Sums of squares for a spin-½ chain with XYY, YYX, YYZ, ZYY and X terms

Each site n ∈ ℤ has a spin ½, with Pauli matrices Xₙ, Yₙ, Zₙ, and

H = Σₙ [−XₙYₙ₊₁Yₙ₊₂ − YₙYₙ₊₁Xₙ₊₂ − YₙYₙ₊₁Zₙ₊₂ − ZₙYₙ₊₁Yₙ₊₂ − 0.5 Xₙ].

Bound the ground-state energy per site, e, by writing H as a constant plus squares.

Bounds are rounded outwards (lower ones down, upper ones up). Gaps come from the printed numbers.

Term by term, e ≥ −4.5. Anticommuting terms do better, with a term shared among its translates where that helps: (−0.5X₁Y₂Y₃ − (1/3)Z₁Y₂Y₃ − 0.5X₂Y₃Y₄ − (1/3)Z₂Y₃Y₄ − (1/3)Z₃Y₄Y₅ − 0.5X₃)² = 13/12 and (−(1/3)Y₁Y₂X₃ − (1/3)Y₁Y₂Z₃ − (1/3)Y₂Y₃X₄ − (1/3)Y₂Y₃Z₄ − (1/3)Y₃Y₄X₅ − (1/3)Y₃Y₄Z₅)² = 2/3, so e ≥ −√(13/12) − √(2/3) ≥ −1.858.

A square A†A has a nonnegative mean, and a Pauli string's lies in [−1, 1]. Write ≃ for equality once summed over translates.
A = 11 − 3X₃ − 3Y₁Y₂X₃ − 4Y₁Y₂Z₃ − 5Y₂Y₃X₄ − 4Y₂Y₃Z₄ − 4Y₃Y₄X₅ − 4Y₃Y₄Z₅ has A†A = 228 − 66X₃ + 18Y₁Y₂ − 66Y₁Y₂X₃ − 88Y₁Y₂Z₃ − 110Y₂Y₃X₄ − 88Y₂Y₃Z₄ − 88Y₃Y₄X₅ − 88Y₃Y₄Z₅ ≃ 228 − 66X₁ + 18Y₁Y₂ − 264Y₁Y₂X₃ − 264Y₁Y₂Z₃.
B = 7 − 2X₃ − Y₂Y₃ − 2X₁Y₂Y₃ − 2Z₁Y₂Y₃ − 3X₂Y₃Y₄ − 3Z₂Y₃Y₄ − 2X₃Y₄Y₅ − 2Z₃Y₄Y₅ has B†B = 88 + 4X₁ + 4Z₁ − 28X₃ − 14Y₂Y₃ + 8Y₄Y₅ − 28X₁Y₂Y₃ − 28Z₁Y₂Y₃ − 42X₂Y₃Y₄ − 42Z₂Y₃Y₄ − 28X₃Y₄Y₅ − 28Z₃Y₄Y₅ ≃ 88 − 24X₁ + 4Z₁ − 6Y₁Y₂ − 98X₁Y₂Y₃ − 98Z₁Y₂Y₃.
The summand of H is then ≃ 0.00379 A†A + 0.0102 B†B − 1.76172 − 0.00506 X₁ − 0.0408 Z₁ − 0.00702 Y₁Y₂ − 0.0004 X₁Y₂Y₃ + 0.00056 Y₁Y₂X₃ + 0.00056 Y₁Y₂Z₃ − 0.0004 Z₁Y₂Y₃, so e ≥ −1.81652, after subtracting the sizes of the leftover strings.

Matrix-product states of bond dimension χ give e ≤ −1.574 (χ = 2), −1.597 (χ = 4), −1.604 (χ = 8) and −1.605 (χ = 16 to 32). From its unrounded means, the best has ⟨A†A⟩ = 23 and ⟨B†B⟩ = 8.0. With their weights these contribute 0.087 + 0.082 = 0.169 to its excess of about 0.212 over −1.81652, and the leftover strings the rest. The best product state found has −1.317, which puts the correlation energy at about 0.288. Gaps to −1.605 below are fractions of that.

A semidefinite program finds the best squares built from all strings, of limited length, in a window of sites, with leftover terms of H bounded by their size:

most factors | most sites spanned | window | strings | e ≥ | gap | time
1 | 1 | 4 | 13 | −4.5 | 10× | 0.02 s
1 | 1 | 12 | 37 | −4.5 | 10× | 0.03 s
2 | 2 | 4 | 40 | −2.052 | 155% | 0.04 s
2 | 2 | 10 | 112 | −2.039 | 151% | 0.4 s
2 | 3 | 6 | 100 | −1.815 | 73% | 0.2 s
3 | 3 | 4 | 112 | −2.043 | 152% | 0.2 s
3 | 3 | 6 | 208 | −1.706 | 35% | 3 s
2 | 3 | 10 | 184 | −1.797 | 67% | 3 s

So −1.706 ≤ e ≤ −1.605. The lower bound comes from the row (3, 3, 6), by a separate certificate that is not printed. The row (2, 3, 6) falls from −1.815 to −2.029 when the squares may not use Yₙ anywhere, −1.873 without ZₙXₙ₊₁, −1.873 without XₙZₙ₊₁, −1.851 without YₙZₙ₊₁, −1.851 without ZₙYₙ₊₁, −1.850 without XₙYₙ₊₁, −1.850 without YₙXₙ₊₁ and −1.847 without ZₙZₙ₊₁. Other strings, which it uses no more than these, were not tested.

uncertified mean | best row's optimum | trial state
XₙYₙ₊₁Yₙ₊₂ | 0.390 | 0.359
YₙYₙ₊₁Xₙ₊₂ | 0.390 | 0.359
YₙYₙ₊₁Zₙ₊₂ | 0.391 | 0.316
ZₙYₙ₊₁Yₙ₊₂ | 0.391 | 0.316
Xₙ | 0.287 | 0.511
Zₙ | −0.0005 | 0.171
YₙYₙ₊₁ | 0.186 | 0.375